Casimir bounds for spins 3/2 on a rectified triangular prism

All 9 sites have spin s = 3/2. H = Σ J Sᵢ·Sⱼ over 18 bonds:
J = 1 on the path 1–2–…–9, 1–3, 1–5, 1–6, 2–6, 2–7, 3–8, 4–8, 4–9, 5–9, 7–9
Bound E₀, the lowest of its 262,144 energies, by splitting H into solvable pieces.

Bounds are rounded outwards (lower ones down, upper ones up). Gaps, the slack and its shares come from the printed numbers.

If H is a sum of pieces, E₀ is at least the sum of their lowest eigenvalues. S(A) sums the spins on the sites A, so S(A)² = Σ s(s+1) + 2Σ Sᵢ·Sⱼ. Two such spins of sizes a and b, coupled to c (written a ⊗ b → c), have S(A)·S(B) = [c(c+1) − a(a+1) − b(b+1)]/2. Images are under the 12 symmetries generated by (1 2)(4 8)(5 7), (2 6)(3 5)(8 9) and (1 4)(2 8)(6 9).

Minimizing each bond, E₀ ≥ −18×(3/2)×(3/2 + 1) = −67.5. That would need S₁·S(2,3,5,6) = −4×3.75 = −15, below its minimum −10.5.

A star is a site with some of its neighbours. A linear program shares the couplings among stars:
  0.5 S₁·S(2,3,5,6) ≥ −0.5×(3/2)×(6 + 1) = −5.25 [6 images]
  0.5 S₃·S(1,2,4,8) ≥ −0.5×(3/2)×(6 + 1) = −5.25; likewise S₅·S(1,4,6,9) and S₇·S(2,6,8,9)
Pairs in several pieces get their full J: 2×0.5 = 1 on 1–2, 1–3 (and pairs equivalent by symmetry). So E₀ ≥ −6×5.25 − 3×5.25 = −47.25. No weights do better: ⟨Sᵢ·Sⱼ⟩ = −2.625 on 1–2, 1–3, 1–5, 1–6, 2–3, 2–6, 2–7, 3–4, 3–8, 4–5, 4–8, 4–9, 5–6, 5–9, 6–7, 7–8, 7–9, 8–9 obeys all such inequalities at this energy. But it makes S(1,2,3)² = 11.25 + 2×(−3×2.625) = −4.5, below its minimum 0.75.

Adding triangles:
  0.5 S(1,2,3)² ≥ 0.5×(1/2)×(3/2) = 0.375; likewise S(1,5,6)², S(2,6,7)², S(3,4,8)², S(4,5,9)² and S(7,8,9)²
Subtract the squares' s(s+1) terms, 9×3.75 = 33.75. So E₀ ≥ 6×0.375 − 33.75 = −31.5. Bicliques such as S(1,2)·S(3,6) gain nothing.

S(A)², S(B)² and S(A)·S(B) commute, so mixed pieces are solvable too, bonded or not:
  (111/500) S(1…9)² ≥ (111/500)×(1/2)×(3/2) = 333/2000
  (3/250) S₃·S(1,2,4…8) + (3/1000) S(1,2,4…8)² is least at 3/2 ⊗ 5/2 → 1: (3/250)×(−21/4) + (3/1000)×(35/4) = −147/4000 [6 images]
  (7/500) S₃·S(1,2,4,5,7,8) + (1/500) S(1,2,4,5,7,8)² is least at 3/2 ⊗ 5 → 7/2: (7/500)×(−9) + (1/500)×30 = −33/500 [3 images]
  −(59/250) S₁·S(4,7,8,9) + (11/125) S(4,7,8,9)² is least at 3/2 ⊗ 2 → 7/2: −(59/250)×3 + (11/125)×6 = −9/50 [6 images]
  −(107/250) S₃·S(5,6,7,9) + (4/25) S(5,6,7,9)² is least at 3/2 ⊗ 2 → 7/2: −(107/250)×3 + (4/25)×6 = −81/250 [3 images]
  −(81/250) S₁·S₄ ≥ −(81/250)×(3/2)×(3/2) = −729/1000; likewise S₂·S₈ and S₆·S₉
Pairs in several pieces get their full J: 111/250 + 3×22/125 + 4×3/500 + 1/250 = 1 on 1–2; 111/250 + 8/25 + 22/125 + 7/500 + 2×3/250 + 3×3/500 + 1/250 = 1 on 1–3; 111/250 + 8/25 + 4×3/500 + 2×1/250 − 2×59/250 − 81/250 = 0 on 1–4; 111/250 + 22/125 + 3/250 + 4×3/500 + 2×1/250 − 59/250 − 107/250 = 0 on 1–7; 111/250 + 4×3/500 + 1/250 − 2×59/250 = 0 on 1–8; 111/250 + 8/25 + 2×7/500 + 4×3/250 + 2×3/500 + 1/250 − 2×107/250 = 0 on 3–5 (and pairs equivalent by symmetry). Subtract the squares' s(s+1) terms, (774/125)×(15/4) = 1161/50. So E₀ ≥ 333/2000 − 6×147/4000 − 3×33/500 − 6×9/50 − 3×81/250 − 3×729/1000 − 1161/50 = −27711/1000.

Any state's mean energy bounds E₀ from above. A collinear state with 3, 5, 7 down frustrates 1–2, 1–6, 2–6, 4–8, 4–9, 8–9 and gives −12×2.25 + 6×2.25 = −13.5. In a coupled state Sᵢ acts as gᵢS(A) (projection theorem), with g = 1 at first. Joining A to B adds the energy K times the product S(A)·S(B), where K = Σ J gᵢgⱼ over the bonds between them:
  Align S(1,4,7) to 9/2: g = 1/3.
  Align S(2,5,8) to 9/2: g = 1/3.
  Align S(3,6,9) to 9/2: g = 1/3.
  S(2,5,8) with S(3,6,9), 9/2 ⊗ 9/2 → 4: product (20 − 24.75 − 24.75)/2 = −14.75, K = 6×1×(1/3)×(1/3) = 2/3, energy −59/6; g scales by 1/2 and 1/2.
  S(1,4,7) with S(2,3,5,6,8,9), 9/2 ⊗ 4 → 1/2: product (0.75 − 24.75 − 20)/2 = −22, K = 12×1×(1/6)×(1/3) = 2/3, energy −44/3.
So E₀ ≤ −59/6 − 44/3 = −24.5, with S = 1/2.

method | certified E₀ | relative gap to −26.140
18 bonds | ≥ −67.500 | 158%
+ 99 stars | ≥ −47.250 | 81%
+ 8 triangles | ≥ −31.500 | 21%
+ 9 bicliques | ≥ −31.500 | 21%
22 pieces as above | ≥ −27.711 | 6.0%
best mixed pieces found (<0.1 s) | ≥ −27.694 | 5.9%
SDP, ⟨O†O⟩ ≥ 0 for O linear in the spins (6 moments, <0.1 s) | ≥ −33.751 | 29%
SDP, O quadratic (80 moments, 0.1 s) | ≥ −27.273 | 4.3%
collinear | ≤ −13.500 | 48%
coupled | ≤ −24.500 | 6.3%
matrix-product state (80 multiplets kept, S = 1/2, 2 s) | ≤ −26.140 | 0

Uncertified ⟨Sᵢ·Sⱼ⟩, averaged over images, in the matrix-product state (coupled state in brackets): −1.28 (−1.36) on 1–2, −1.54 (−1.36) on 1–3. The last split's slack, −26.14 + 27.711 = 1.571, divides among its pieces by how far their means in that state (from unrounded correlations) exceed their minima:
piece | mean | minimum | share with images
−0.236 S₁·S(4,7,8,9) + 0.088 S(4,7,8,9)² | −0.073 | −0.18 | 41%
−0.428 S₃·S(5,6,7,9) + 0.16 S(5,6,7,9)² | −0.11 | −0.324 | 41%
−0.324 S₁·S₄ | −0.657 | −0.729 | 14%
0.012 S₃·S(1,2,4…8) + 0.003 S(1,2,4…8)² | −0.0311 | −147/4000 | 2%
0.014 S₃·S(1,2,4,5,7,8) + 0.002 S(1,2,4,5,7,8)² | −0.055 | −0.066 | 2%
0.222 S(1…9)² | 0.1665 | 0.1665 | 0%